Relaxation rate of a kinetically constrained three-state chain

In equilibrium the sites of an infinite chain independently hold 0, 1 or 2, with probabilities 1/3, 1/3 and 1/3. Site i is redrawn at rate 1 in the surroundings 0·0, 0·1, 1·1, 2·0, 2·1 (the dot is site i), and is frozen otherwise. Bound the generator's gap Δ.

All bounds are rounded outwards (lower ones down, upper ones up). The percentage width comes from the printed bounds, as does the percentage after “at least”, which is rounded down.

Minus the generator is H = Σhᵢ, where hᵢ = g(1 − average over site i), and the rate g depends on the context, which is written with a dot for that site. A site with 1 on its right is always mobile, so that string can spread to free any site, and only constants are invariant.

On 2 free sites (in parentheses) between fixed ones, the slowest blocks of H are
1(00,01,02,11,20,21,22)0: [[2,−1,−1,0,0,0,0], [−1,4,−1,−1,0,−1,0], [−1,−1,2,0,0,0,0], [0,−1,0,2,0,−1,0], [0,0,0,0,2,−1,−1], [0,−1,0,−1,−1,4,−1], [0,0,0,0,−1,−1,2]]/3, characteristic polynomial x(x − 1)²(3x² − 6x + 1)(9x² − 18x + 7), eigenvalues 0, (3 − √6)/3, (3 − √2)/3, 1 (×2), (3 + √2)/3, …
1(00,01,02,10,11,12,20,21,22)1: [[2,−1,−1,0,0,0,0,0,0], [−1,4,−1,0,−1,0,0,−1,0], [−1,−1,2,0,0,0,0,0,0], [0,0,0,2,−1,−1,0,0,0], [0,−1,0,−1,4,−1,0,−1,0], [0,0,0,−1,−1,2,0,0,0], [0,0,0,0,0,0,2,−1,−1], [0,−1,0,0,−1,0,−1,4,−1], [0,0,0,0,0,0,−1,−1,2]]/3, characteristic polynomial x(x − 1)⁴(3x² − 6x + 1)², eigenvalues 0, (3 − √6)/3 (×2), 1 (×4), (3 + √6)/3 (×2)

Upper bounds. A test function Σₓe^(ikx)uₓ gives Δ ≤ f/S, its Dirichlet form over its variance, per site. Below, [w] is 1 where the string w occurs and 0 elsewhere. For u = [12] at k = π, f sums probability × rate × |change|² over one direction of each move that contributes: 1(2→0)1 1/27 × 1/3 × 1; 1(2→1)1 1/27 × 1/3 × 1. S is the Fourier sum of the covariances at all distances. The best few distinct bounds from each length of string, with k the best multiple of π/2 or π/3 for each u:
u | mean | covariance at distance 0, 1, … | k | S | f | Δ ≤
[0] | 1/3 | 2/9 | 0 | 2/9 | 10/81 | 5/9
[12] | 1/9 | 8/81, −1/81 | π | 10/81 | 2/81 | 1/5
[22] | 1/9 | 8/81, 2/81 | 0 | 4/27 | 4/81 | 1/3
[022] | 1/27 | 26/729, −1/729, −1/729 | π/2 | 28/729 | 4/243 | 3/7
[222] | 1/27 | 26/729, 8/729, 2/729 | 0 | 46/729 | 4/243 | 6/23
Optimizing u on 1, 2, 3, 4, 5 sites (2, 6, 18, 54, 162 parameters, 0.07 s) gives Δ ≤ 5/9, 0.151, 0.0840, 0.0728, 0.0691 at k = 0, π, π, π, π.

Lower bounds. Let εₘ be the least nonzero level of m consecutive terms with the worst fixed boundary. Terms more than 1 apart commute, so their products are ≥ 0, and ‖h‖ ≤ 1. Squaring the block and adding its translates, as Knabe did, then gives Δ ≥ (mεₘ − 1)/(m − 1), which no length below makes positive. More flexibly, a semidefinite program makes Σᵢⱼhᵢhⱼ/(m − |i − j|) − γΣhᵢ/m + Y⊗1 − 1⊗Y ≥ 0 on the block, where Y acts on the excited states of m − 1 terms, within each class of strings that they connect. Over all translates Y cancels and only distant products are missing, so H² ≥ γH and Δ ≥ γ.
m | largest matrix | εₘ ≥ | that boundary | unknowns in Y | γ | seconds
2 | 9 | 0.1835 | 1…0 | 15 | fails (≈ −0.51) | 0.02
3 | 27 | 0.0522 | 1…0 | 200 | fails (≈ −0.032) | 0.05
4 | 81 | 0.0450 | 1…0 | 2090 | 0.0520 | 3
5 | 243 | 0.0450 | 1…2 | – | not run | 0.1

What mattered at m = 4. Each version of that inequality is limited by a worst block state (uncertified), whose products at distance 0, 1, … add up to about the best γ, in units of its energy. With Y = 0 it has 37, 50, 13, ≈0% of its energy on successive terms, whereas Y forces equal shares.
version | % of its energy in the leading contexts | products by distance | γ
Y = 0 | 1·1: 68, 0·1: 9, 2·1: 9, 0·0: 7, the rest: 7 | 1.000, −1.264, ≈0, ≈0 | none
no products beyond distance 1 | 1·1: 46, 2·1: 20, 2·0: 18, 0·0: 8, the rest: 8 | 1.000, −1.105 | none
full | 1·1: 41, 2·1: 23, 2·0: 21, 0·0: 9, the rest: 6 | 1.0000, −1.0259, 0.0698, 0.0082 | 0.0520

So 0.0520 ≤ Δ ≤ 0.0691, a width of 25% of the upper bound. The level ε₅ ≤ 0.0451, with 23, 50, 24, 3, ≈0% of its energy on successive terms, lies at least 13% below Δ: the ends put it inside the bulk gap.